Testing the textbook uncertainty estimate for a Coulomb potential with a 1/r⁴ core in two dimensions

(a) A particle in two dimensions has H = −∇² + V with V = 4/r⁴ − 20/r (ħ²/2m = 1). E₀ is its lowest energy with angular momentum ℓ = 2. The kinetic energy here is at least 9/⟨r²⟩. Let C be the minimum over s > 0 of F = 9/s² + V(s). Prove or refute the claim E₀ ≥ C.
(b) As in (a), with V = 4/r⁴ − 36/r.
(c) As in (a), with V = 4/r⁴ − 60/r.

Bounds, including those on C, are rounded outwards (lower ones down, upper ones up). Gaps and percentages come from the rounded numbers as printed.

(a) Writing ψ = r²e^(2iθ)f(r) makes f a radial function in 6 dimensions, with ∇²f = f″ + 5f′/r and weight r⁵.

Jensen's inequality would settle it if V were convex in r², but −20/r is concave in it. Here F = −20/s + 9/s² + 4/s⁴, and
  s⁴(F + 217/25) = 217s⁴/25 − 20s³ + 9s² + 4 = (s − 4/3)²(217s²/25 + 236s/75 + 1889/2925) + (3844/2925)(s − 137/93)² ≥ 0
while F(4/3) = −15 + 81/16 + 81/64 = −555/64 < −8.671. So C is at most that, and at least −217/25 = −8.68.

Take f = φ = r³ e^(−15r/4), so that f′/φ = 3/r − 15/4. Averaging over the normalized φ², ⟨rⁿ⁺¹⟩/⟨rⁿ⟩ = 2(n + 12)/15, so ⟨1/r⁴⟩ = 1125/2816, ⟨1/r²⟩ = 45/88 and ⟨1/r⟩ = 15/22. Then
  kinetic = ⟨225/16 − 45/(2r) + 9/r²⟩ = 225/16 − 675/44 + 405/88 = 585/176
  potential = ⟨−20/r + 4/r⁴⟩ = −150/11 + 1125/704 = −8475/704
and E₀ ≤ 585/176 − 8475/704 = −6135/704 < −8.714. That is less than C, so the claim is false.

A valid lower bound. For real W(r), integrating ‖f′ + Wf‖² by parts gives H = A†A + U, with A = d/dr + W and U = V + div W − W², where div W = W′ + 5W/r (it is enough to treat f that vanish near r = 0). As A†A ≥ 0, E₀ ≥ inf U, and a number lies under U if the difference can be written with no negative term. With W = a, U = −a² + (5a − 20)/r + 4/r⁴, and inf U is largest near a = 2.10. For W = 2,
  div W = 10/r and W² = 4
  U = −4 − 10/r + 4/r⁴
  r⁴(U + 73/7) = 45r⁴/7 − 10r³ + 4 = (r − 7/6)²(45r²/7 + 5r + 35/12) + 13/432 ≥ 0
so E₀ ≥ −73/7 > −10.429.

So −10.429 ≤ E₀ ≤ −8.714, a gap of 23% of the height above the bottom of the well (7.41). Numerically (uncertified) E₀ ≈ −8.7475. On the same scale the lower bound misses it by 23%, and the upper by 0.45%. C ≈ −8.6726 lies above the numerical E₀ by 1.0% of that scale.

(b) Jensen's inequality would settle it if V were convex in r², but −36/r is concave in it. Here F = −36/s + 9/s² + 4/s⁴, and
  s⁴(F + 185/8) = 185s⁴/8 − 36s³ + 9s² + 4 = (185/8)(s² − 144s/185 − 1/5)² + (864/205)(s − 41/48)² + 149s²/6068 ≥ 0
while F(1) = −36 + 9 + 4 = −23. So C is at most that, and at least −185/8 > −23.13.

With W = b + a/r², U = −b² + (5b − 36)/r − 2ab/r² + 3a/r³ + (4 − a²)/r⁴, and inf U is largest near a = −1.82 and b = 4.07. For W = 4 − 9/(5r²),
  div W = 20/r − 27/(5r³) and W² = 16 − 72/(5r²) + 81/(25r⁴)
  U = −16 − 16/r + 72/(5r²) − 27/(5r³) + 19/(25r⁴)
  r⁴(U + 602/27) = 170r⁴/27 − 16r³ + 72r²/5 − 27r/5 + 19/25 = (r − 9/10)²[(170/27)(r − 63/170)² + 3/85] + 31/1000 ≥ 0
so E₀ ≥ −602/27 > −22.30. That exceeds C, so the claim is true here.

Upper bound. The mean energy of any trial state is at least E₀. Take f = φ = r⁴ e^(−6r), so that f′/φ = 4/r − 6. Averaging over the normalized φ², ⟨rⁿ⁺¹⟩/⟨rⁿ⟩ = (n + 14)/12, so ⟨1/r⁴⟩ = 864/715, ⟨1/r²⟩ = 12/13 and ⟨1/r⟩ = 12/13. Then
  kinetic = ⟨36 − 48/r + 16/r²⟩ = 36 − 576/13 + 192/13 = 84/13
  potential = ⟨−36/r + 4/r⁴⟩ = −432/13 + 3456/715 = −20304/715
and E₀ ≤ 84/13 − 20304/715 = −15684/715 < −21.93.

So −22.30 ≤ E₀ ≤ −21.93, a gap of 2.8% of the height above the bottom of the well (13.4). Numerically (uncertified) E₀ ≈ −21.999. On the same scale the lower bound misses it by 2.2%, and the upper by 0.51%. C ≈ −23.030 lies below the numerical E₀ by 7.7% of that scale.

(c) Jensen's inequality would settle it if V were convex in r², but −60/r is concave in it. Here F = −60/s + 9/s² + 4/s⁴, and
  s⁴(F + 103/2) = 103s⁴/2 − 60s³ + 9s² + 4 = s(s − 3/4)²(103s/2 + 69/4) + (189/32)(s − 23/28)² + 53/3584 ≥ 0
while F(3/4) = −80 + 16 + 1024/81 = −4160/81 < −51.35. So C is at most that, and at least −103/2 = −51.5.

With W = b + a/r², U = −b² + (5b − 60)/r − 2ab/r² + 3a/r³ + (4 − a²)/r⁴, and inf U is largest near a = −1.88 and b = 5.78. For W = 17/3 − 11/(6r²),
  div W = 85/(3r) − 11/(2r³) and W² = 289/9 − 187/(9r²) + 121/(36r⁴)
  U = −289/9 − 95/(3r) + 187/(9r²) − 11/(2r³) + 23/(36r⁴)
  r⁴(U + 97/2) = 295r⁴/18 − 95r³/3 + 187r²/9 − 11r/2 + 23/36 = (r − 3/4)²[(295/18)(r − 51/236)² + 371/8496] + (1/8)(r − 29/24)² + 1/768 ≥ 0
so E₀ ≥ −97/2 = −48.5. That exceeds C, so the claim is true here.

Upper bound. Take f = φ = r⁶ e^(−10r), so that f′/φ = 6/r − 10. Averaging over the normalized φ², ⟨rⁿ⁺¹⟩/⟨rⁿ⟩ = (n + 18)/20, so ⟨1/r⁴⟩ = 1000/357, ⟨1/r²⟩ = 25/17 and ⟨1/r⟩ = 20/17. Then
  kinetic = ⟨100 − 120/r + 36/r²⟩ = 100 − 2400/17 + 900/17 = 200/17
  potential = ⟨−60/r + 4/r⁴⟩ = −1200/17 + 4000/357 = −21200/357
and E₀ ≤ 200/17 − 21200/357 = −1000/21 < −47.61.

So −48.50 ≤ E₀ ≤ −47.61, a gap of 4.0% of the height above the bottom of the well (22.2). Numerically (uncertified) E₀ ≈ −47.738. On the same scale the lower bound misses it by 3.4%, and the upper by 0.58%. C ≈ −51.376 lies below the numerical E₀ by 16% of that scale.